Moment hierarchy for a Kitaev–Γ-type model on the simplex-decorated hyperoctagon lattice, K = (1, 1, 1, 1), Γ = 0.5

Spins 1/2 with Pauli matrices σ = (X, Y, Z) sit on the infinite hyperoctagon lattice with every site replaced by a fully connected group of sites, one for each of its bonds. Its 3D cell has 24 sites (A1 to A16, B1 to B8), and A13(−1,0,0) is A13 shifted by (−1,0,0) cells. Each cell's 36 bonds form four symmetry classes:
class 1, K₁ = 1: x-bonds A1–B1, A3–B5, A5–B3, A7–B2, A8–B6, A9–B4, A15–B7, A16–B8; y-bonds A2–B1, A4–B3, A6–B2, A10–B4, A11–B6, A12–B7, A13–B5, A14–B8 (making three-site paths)
class 2, K₂ = 1: z-bonds A1–A2, A3–A13, A4–A5, A6–A7, A8–A11, A9–A10, A12–A15, A14–A16 (making dimers)
class 3, K₃ = 1: x-bonds A2–A4, A6–A14, A10–A12, A11–A13(−1,0,0); y-bonds A1–A3, A5–A8, A7–A9, A15–A16(−1,0,0) (making dimers)
class 4, K₄ = 1: z-bonds B1–B2, B3–B4(0,−1,0), B5–B8(0,0,1), B6–B7(0,−1,1) (making dimers)
H = Σ K σᵞᵢσᵞⱼ + Γ Σ (σᵅᵢσᵝⱼ + σᵝᵢσᵅⱼ) counts each bond once, with Γ = 0.5. Here γ is the bond's own axis, and α and β are the other two. Bound the ground-state energy per site, e.

Bounds and proved ranges are rounded outwards (lower ends down, upper ends up). Gaps and percentages come from the printed numbers.

Let k₁, k₂, k₃, k₄ be the means of ⟨σᵞσᵞ⟩ over each class and g₁, g₂, g₃, g₄ those of ⟨σᵅσᵝ + σᵝσᵅ⟩ over each class. Then e = (2/3)k₁ + (1/3)k₂ + (1/3)k₃ + (1/6)k₄ + (1/3)g₁ + (1/6)g₂ + (1/6)g₃ + (1/12)g₄. A symmetry that permutes the bonds' axes permutes X, Y and Z with them, by a rotation that includes time reversal if the permutation is odd. One bond is diagonal in Bell states, with levels −1, −1, 0, 2. Term by term, e ≥ −(3/2) × 1 = −1.5000.

Any state bounds e from above. These repeat a unit along the given cell vectors, perhaps with commuting or disjoint gates on top, so that interval arithmetic can evaluate them on the infinite lattice.
optimized unit | repeated by | e ≤
24 unentangled spins | (1,0,0) (0,1,0) (0,0,1) | −1 + 10⁻⁶
24 spins with 36 commuting gates exp(−iθSᶻSᶻ), one a bond, in local axes | (1,0,0) (0,1,0) (0,0,1) | −1.0288
two 12-site clusters | (1,0,0) (0,1,0) (0,0,1) | −1.0195
two 12-site clusters joined by five 4-site gates | (1,0,0) (0,1,0) (0,0,1) | −1.0305

The matrix ⟨P†Q⟩ over any list of operators is positive semidefinite in every state. A ground state averaged over symmetries keeps its energy, so entries can be equated under translations and 16 point operations, and many vanish or coincide by spin symmetries and time reversal. Optimizing over the remaining entries, or moments, is a semidefinite program, whose dual certificate is verified in interval arithmetic. Lists are centred on A1 and B1, with 1 included, and reach is the sum of an operator's sites' distances from the centre, in bonds. For example, with A1, B1, A2, A3 as sites 0 to 3, the matrix's real part includes
P \ Q | X₀ | X₁ | Y₂ | iZ₀Y₃ | iZ₀Z₁
X₀ | 1 | k₁ | ⟨X₀Y₂⟩ | k₃ | ⟨Y₀Z₁⟩
X₁ | k₁ | 1 | ⟨X₁Y₂⟩ | 0 | ⟨Z₀Y₁⟩
Y₂ | ⟨X₀Y₂⟩ | ⟨X₁Y₂⟩ | 1 | 0 | 0
iZ₀Y₃ | k₃ | 0 | 0 | 1 | ⟨Z₁Y₃⟩
iZ₀Z₁ | ⟨Y₀Z₁⟩ | ⟨Z₀Y₁⟩ | 0 | ⟨Z₁Y₃⟩ | 1

rung | operators added (how many at each centre) | moments | e ≥ | relative gap to −1.0305 | seconds
1 | X, Y, Z to reach 1 (12+12); H's own bond strings to reach 1 (9+9) | 31 | −1.0945 | 6.2% | <0.1
2 | X, Y, Z to reach 2 (24+24); H's own bond strings to reach 4 (27+27) | 274 | −1.0787 | 4.7% | <0.1
3 | other Pauli strings on bonds to reach 2 (24+24) | 421 | −1.0515 | 2.0% | 0.1
4 | products of spins two steps apart to reach 3 (72+72) | 1378 | −1.0423 | 1.1% | 0.9
5 | three-spin products to reach 2 (81+81) | 1378 | −1.0371 | 0.64% | 1
6 | three-spin products to reach 4 (243+243) | 4378 | −1.0336 | 0.30% | 19
Three-spin products live on connected triples.

Starting from rung 5's −1.0371, each group of operators is either dropped or extended by one shell, and the extensions' gains were used to choose rung 6:
operators | e ≥ if dropped | next reach (how many) | moments | e ≥ if extended
X, Y, Z | −1.0375 | 3 (42+42) | 2173 | −1.0363
H's own bond strings | −1.0377 | 5 (45+45) | 2080 | −1.0351
other Pauli strings on bonds | −1.0375 | 3 (48+48) | 2116 | −1.0358
products of spins two steps apart | −1.0391 | not run | – | –
three-spin products | −1.0423 | 3 (189+189) | 1942 | −1.0337
Dropping three-spin products costs most, 0.0052 or 79% of that rung's gap. Of the extensions that were run, that of three-spin products gains most, 0.0034 or 52% of that rung's gap. Adding other Pauli strings on bonds gained 0.0272 at first, but only 0.0004 of that is lost by dropping them now.

Rung 6 raises the −1.5000 found by hand to −1.0336, with a separate certificate that isn't printed. So −1.0336 ≤ e ≤ −1.0305, which is 0.0305 to 0.0336 below the unentangled state's −1. Minimizing and maximizing a mean under rung 5 and e ≤ −1.0305 bounds it too.
symmetry-averaged mean | rung 6, uncertified | best trial state | proved range
k₁ | −0.513 | −0.515 | −0.574 to −0.435
k₂ | −0.513 | −0.512 | −0.626 to −0.382
k₃ | −0.216 | −0.184 | not run
k₄ | −0.216 | −0.177 | not run
g₁ | −0.442 | −0.448 | not run
g₂ | −0.442 | −0.451 | not run
g₃ | −0.765 | −0.803 | not run
g₄ | −0.765 | −0.810 | −0.922 to −0.530

At other values of Γ, rung 5 and a state with commuting gates, its repeating unit and angles chosen afresh for each row, give these bounds, beside some of the rung's uncertified means:
Γ | e ≥ | e ≤ | relative gap | g₁ | g₂ | g₃ | g₄
−0.1 | −0.8411 | −0.7746 | 8.6% | 0.11 | 0.11 | 0.10 | 0.10
0.1 | −0.8402 | −0.7381 | 14% | −0.08 | −0.08 | −0.10 | −0.10
0.3 | −0.9020 | −0.8666 | 4.1% | −0.30 | −0.30 | −0.42 | −0.42
0.7 | −1.2105 | −1.2090 | 0.12% | −0.48 | −0.48 | −0.88 | −0.88
0.9 | −1.4010 | −1.4008 | 0.014% | −0.50 | −0.50 | −0.97 | −0.97
1.3 | −1.8077 | −1.8064 | 0.072% | −0.51 | −0.51 | −1.09 | −1.09